Weighted clusters for the spin-1/2 Heisenberg model in a field on the pendant-spin quartz net, J = (1, 1), h = 1.5

Spins 1/2 sit on the infinite quartz net with one extra site hanging from every site. Its 3D cell has six sites (A1 to A3, B1 to B3), and A2(−1,−1,0) is A2 shifted by (−1,−1,0) cells. Each cell's nine bonds form two symmetry classes:
class 1, J₁ = 1: A1–A2, A1–A2(−1,−1,0), A1–A3(0,0,1), A1–A3(0,−1,1), A2–A3, A2–A3(1,0,0) (making a connected net)
class 2, J₂ = 1: A1–B1, A2–B2, A3–B3 (to the pendant sites, making dimers)
H = Σ J Sᵢ·Sⱼ − h Σ Sᶻᵢ counts each bond once, with h = 1.5 and ħ = 1. Bound the ground-state energy per site, e.

Bounds are rounded outwards (lower ones down, upper ones up), and the levels in the term-by-term sum down. Unless stated otherwise, gaps and percentages come from the printed numbers.

Let c₁, c₂ be the means of ⟨S·S⟩ over each class and m(A), m(B) those of ⟨Sᶻ⟩ over each letter's sites. Then e = c₁ + 0.5 c₂ − 0.75 m(A) − 0.75 m(B). Let each bond take the field 0.3 |J| from an A site and 1.5 |J| from a B site. One bond splits by its total Sᶻ, with levels −0.75, 0.25, −0.05, 0.55 in class 1; −0.25 ± √0.61, −0.65, 1.15 in class 2. Term by term, e ≥ −0.75 − (1/2) × 1.0311 > −1.2656.

Any state bounds e from above. These repeat a unit along the given cell vectors, perhaps with commuting or disjoint gates on top, so that interval arithmetic can evaluate them on the infinite lattice.
optimized unit | repeated by | e ≤
twelve unentangled spins | (1,0,0) (0,1,0) (0,0,2) | −0.6769
twelve spins with 18 commuting gates exp(−iθSᶻSᶻ), one a bond, in local axes | (1,0,0) (0,1,0) (0,0,2) | −0.7434
one 12-site cluster | (1,0,0) (0,1,0) (0,0,2) | −0.7159
one 16-site and one 8-site cluster joined by three 4-site gates | (1,2,0) (1,1,−2) (1,0,0) | −0.7385

For Anderson's cluster bound, spread one cell's total couplings, 6 for c₁, 3 for c₂, −4.5 for m(A) and −4.5 for m(B), over the matching terms in a cluster, to make an operator W. Averaged over its symmetry copies, ⟨W⟩ = 6e in the ground state, so e ≥ λ/6 for its lowest eigenvalue λ. The weights can be tuned, and other terms added with weights that cancel over equivalent places, since neither changes that average. These are six of 40 clusters tried with tuned weights, each the best trade-off of bound and simplicity in its size range, except V, picked as a weaker contrast:
I, A1 with four of its five neighbours: A1, A2(−1,−1,0), A2, A3(0,−1,1), B1
II, A1 with its five neighbours: A1, B1, A2, A3(0,0,1), A2(−1,−1,0), A3(0,−1,1)
III, a class-2 bond with its four neighbours and two further sites: A1, B1, A2(−1,−1,0), A2, A3(0,−1,1), A3(0,0,1), B2(−1,−1,0), B2
IV, A1 with its five neighbours and four further sites: A1, B1, A2, A3(0,0,1), A2(−1,−1,0), A3(0,−1,1), B2, B3(0,0,1), B2(−1,−1,0), B3(0,−1,1)
V, a class-1 octagon with four of its 24 neighbours: A1, A2, A3(1,0,0), A2(1,0,0), A1(1,0,0), A2(0,−1,0), A3(0,−1,0), A2(−1,−1,0), B1, B1(1,0,0), B3(1,0,0), B3(0,−1,0)
VI, A1 with its five neighbours and eight further sites: A1, B1, A2, A3(0,0,1), A2(−1,−1,0), A3(0,−1,1), A3, A2(0,0,1), A3(0,−1,0), A2(−1,−1,1), B2, B3(0,0,1), B2(−1,−1,0), B3(0,−1,1)

The table has certified lower bounds on e, with the number of free weights in brackets. The gap is from a row's best bound to the best trial state's energy, relative to that energy's magnitude, 0.7434.
cluster | sites | bonds by class | equal weights | tuned weights | added pair terms | added three-site terms | gap | seconds
I | 5 | 3+1 | −1.1003 | −0.8443 (5) | −0.8443 (13) | −0.8443 (27) | 14% | 0.1
II | 6 | 4+1 | −1.1082 | −0.8070 (1) | none free | none free | 8.6% | 0.3
III | 8 | 4+3 | −0.9349 | −0.8046 (5) | −0.8005 (15) | −0.7995 (41) | 7.5% | 0.8
IV | 10 | 4+5 | −0.9040 | −0.8031 (3) | −0.7974 (7) | −0.7969 (15) | 7.2% | 0.8
V | 12 | 8+4 | −0.9450 | −0.8694 (3) | −0.8686 (9) | −0.8684 (19) | 17% | 2
VI | 14 | 8+5 | −0.9447 | −0.7985 (5) | −0.7875 (19) | not run | 5.9% | 10
On VI, tuned weights close 73% of the gap from −0.9447 and added pair terms 5.5%. The 10 sites of IV beat the 12 of V by 0.0715.

Number the sites of III from 1 to 8. Each row's terms share its weight evenly.
for | terms | equal weight | mean in a ground state of that W | tuned weight
c₁ | 1–3, 1–4 | 3 | −0.387 | 3.07
c₁ | 1–5, 1–6 | 3 | −0.346 | 2.93
c₂ | 1–2 | 1 | −0.253 | 1.9
c₂ | 3–7, 4–8 | 2 | 0.217 | 1.1
m(A) | 1 | −0.9 | −0.309 | −2.76
m(A) | 3, 4 | −1.8 | 0.448 | −1.24
m(A) | 5, 6 | −1.8 | 0.463 | −0.5
m(B) | 2 | −1.5 | 0.489 | −2.58
m(B) | 7, 8 | −3 | 0.499 | −1.92
Equal weights let m(A) be −0.309 on site 1 but 0.463 on the equivalent site 5. Tuning gives these two terms the weights −2.8 and −0.25, and both means become 0.093 in a mixture of the tuned W's lowest states. For total Sᶻ = 0, 1, 2, 3, 4, W's lowest levels are −4.7727, −4.8260, −4.8275, −4.7588, −2.2500, and no other sector goes below the least of them. With these rounded weights, interval Cholesky factorization proves W ≥ −4.8275, so e ≥ −0.8046.

That optimum still tells apart operators that the lattice makes equivalent. Added terms equalize the sets (a), (b) and (c) in turn, each the best of up to four tried, using five of the ten further free weights.
set | added terms | mean just before its turn | weight
(a) | Sᶻ₁Sᶻ₇, Sᶻ₁Sᶻ₈ | 0.047 | 3.16
(a) | Sᶻ₂Sᶻ₃, Sᶻ₂Sᶻ₄ | 0.037 | −1.6
(a) | Sᶻ₂Sᶻ₅, Sᶻ₂Sᶻ₆ | 0.037 | −1.56
(b) | SˣSˣ + SʸSʸ on 1–7, 1–8 | 0.080 | −0.82
(b) | SˣSˣ + SʸSʸ on 2–3, 2–4 | 0.089 | 0.4
(b) | SˣSˣ + SʸSʸ on 2–5, 2–6 | 0.089 | 0.42
(c) | Sᶻ₁Sᶻ₂ | 0.032 | −5.26
(c) | Sᶻ₃Sᶻ₇, Sᶻ₄Sᶻ₈ | 0.033 | 5.26
The nine earlier weights are now 3.01, 2.99, 3.22, −0.22, −2.53, −2.2, 0.23, −1.66, −2.84. With this rounding, W ≥ −4.8062, so e ≥ −0.8011, a gain of 0.0035. With unrounded weights, the three steps bring 84%, 7% and 9% of the gain. The table's −0.8005 comes from a separate certificate, with all 15 free weights tuned to seven decimals.

The best lower bound is the table's entry for VI with added pair terms, whose certificate isn't printed. So −0.7875 ≤ e ≤ −0.7434, which is 0.0665 to 0.1106 below the unentangled state's −0.6769.
uncertified mean | optimum of cluster VI | best trial state | difference × coefficient in e
c₁ | −0.3394 | −0.2927 | 0.0467
c₂ | −0.0783 | −0.0765 | 0.0009
m(A) | 0.0730 | 0.0863 | −0.0100
m(B) | 0.4723 | 0.4638 | 0.0064
The last column adds up to 0.0440, which differs from cluster VI's gap of 0.0441 owing to rounding.

Retuning cluster IV, without added terms, at other values of h gives these bounds, beside its uncertified means:
h | e ≥ | c₁ | c₂ | m(A) | m(B)
0 | −0.5401 | −0.31 | −0.47 | 0.00 | 0.00
0.5 | −0.5756 | −0.34 | −0.32 | 0.01 | 0.30
1 | −0.6752 | −0.35 | −0.18 | 0.04 | 0.42
2 | −0.9502 | −0.33 | −0.03 | 0.13 | 0.48
2.5 | −1.1100 | −0.29 | 0.03 | 0.18 | 0.49
3.5 | −1.4812 | −0.14 | 0.13 | 0.30 | 0.50
Used as a trial state at another h, the original ground state has energy e + (−0.5 m(A) − 0.5 m(B))(h − 1.5), which can't be below that row's bound. Since e ≤ −0.7434, h = 2.5 gives 0.5 m(A) + 0.5 m(B) ≤ (−1.1100 + 0.7434)/(−1) ≤ 0.367 and h = 0.5 gives 0.5 m(A) + 0.5 m(B) ≥ (−0.5756 + 0.7434)/1 ≥ 0.167.